A hexagon in the magnetic field B = 2.5

The vertices are (0, 0), (2, 0), (4, 1), (3, 3), (2, 3) and (0, 2). Bound the lowest eigenvalue λ₁ of the continuum (−i∇ − A)², with curl A = B and hard walls.

Bounds, including that on |A|, are rounded outwards (lower ones down, upper ones up). Percentages come from the printed bounds.

The flux is 2.5×9/2π = 3.58 quanta. Take A = B(0.1x − 0.6y + 0.6, 0.4x − 0.1y − 0.6).

corner | A/B | squared
(0, 0) | (0.6, −0.6) | 0.72
(2, 0) | (0.8, 0.2) | 0.68
(4, 1) | (0.4, 0.9) | 0.97
(3, 3) | (−0.9, 0.3) | 0.9
(2, 3) | (−1, −0.1) | 1.01
(0, 2) | (−0.6, −0.8) | 1

So |A| ≤ 1.01B, and by the triangle inequality no √λₙ moves faster than 1.01 per unit of B. If the bound so carried for level n exceeds Ritz value n − 1, Lehmann–Goerisch restores tight lower bounds below n. Each step thus spends at least one level. At B = 0, where Lehmann–Goerisch starts the chain from Liu's bound on a higher level, 2.2309 ≤ λ₁ ≤ 2.2310. Each row carries one bound to the next field, checks it against the Ritz value below it, and encloses λ₁ there.

at the old B | new B | carried bound | Ritz | λ₁
λ₂₃ ≥ 39.06 | 0.12 | (√39.06 − 0.1212)² ≥ 37.55 | λ₂₂ ≤ 36.43 | 2.232 to 2.233
λ₂₁ ≥ 35.69 | 0.14 | (√35.69 − 0.0202)² ≥ 35.44 | λ₂₀ ≤ 34.66 | 2.233 to 2.234
λ₂₀ ≥ 34.39 | 0.16 | (√34.39 − 0.0202)² ≥ 34.15 | λ₁₉ ≤ 33.69 | 2.234 to 2.235
λ₁₈ ≥ 32.86 | 0.52 | (√32.86 − 0.3636)² ≥ 28.82 | λ₁₇ ≤ 28.43 | 2.269 to 2.270
λ₁₆ ≥ 28.12 | 0.56 | (√28.12 − 0.0404)² ≥ 27.69 | λ₁₅ ≤ 27.37 | 2.275 to 2.276
λ₁₅ ≥ 27.19 | 0.84 | (√27.19 − 0.2828)² ≥ 24.32 | λ₁₄ ≤ 24.06 | 2.329 to 2.331
λ₁₄ ≥ 23.96 | 0.88 | (√23.96 − 0.0404)² ≥ 23.56 | λ₁₃ ≤ 23.34 | 2.339 to 2.340
λ₁₂ ≥ 22.71 | 1.12 | (√22.71 − 0.2424)² ≥ 20.45 | λ₁₁ ≤ 20.31 | 2.406 to 2.407
λ₁₁ ≥ 20.20 | 1.28 | (√20.20 − 0.1616)² ≥ 18.77 | λ₁₀ ≤ 18.53 | 2.458 to 2.459
λ₁₀ ≥ 18.48 | 1.54 | (√18.48 − 0.2626)² ≥ 16.29 | λ₉ ≤ 16.20 | 2.558 to 2.559
λ₉ ≥ 16.10 | 1.6 | (√16.10 − 0.0606)² ≥ 15.61 | λ₈ ≤ 15.39 | 2.584 to 2.585
λ₈ ≥ 15.35 | 1.76 | (√15.35 − 0.1616)² ≥ 14.10 | λ₇ ≤ 14.03 | 2.656 to 2.657
λ₇ ≥ 13.95 | 2.04 | (√13.95 − 0.2828)² ≥ 11.91 | λ₆ ≤ 11.79 | 2.796 to 2.797
λ₆ ≥ 11.75 | 2.36 | (√11.75 − 0.3232)² ≥ 9.638 | λ₅ ≤ 9.557 | 2.977 to 2.978
λ₅ ≥ 9.541 | 2.44 | (√9.541 − 0.0808)² ≥ 9.048 | λ₄ ≤ 8.980 | 3.026 to 3.027
λ₄ ≥ 8.945 | 2.5 | (√8.945 − 0.0606)² ≥ 8.586 | λ₃ ≤ 6.310 | 3.06389 to 3.06395

After 16 steps with 596 quintic functions (3.0 s), 3.06389 ≤ λ₁ ≤ 3.06395, a width of 0.0072% of the magnetic shift, which is about 3.06395 − 2.2309 = 0.83305. Also 4.304 ≤ λ₂ ≤ 4.305 and 6.309 ≤ λ₃ ≤ 6.310. The Landau bound λ₁ ≥ B reaches 82% of λ₁, and the diamagnetic bound, which is the field-free 2.2309, reaches 73%. Uncertified, the field-free state has the position covariance C ≈ [0.382, 0.061; 0.061, 0.244], so its shift B² det C/tr C ≈ 0.893 in the best linear gauge is 1.07 times the true one.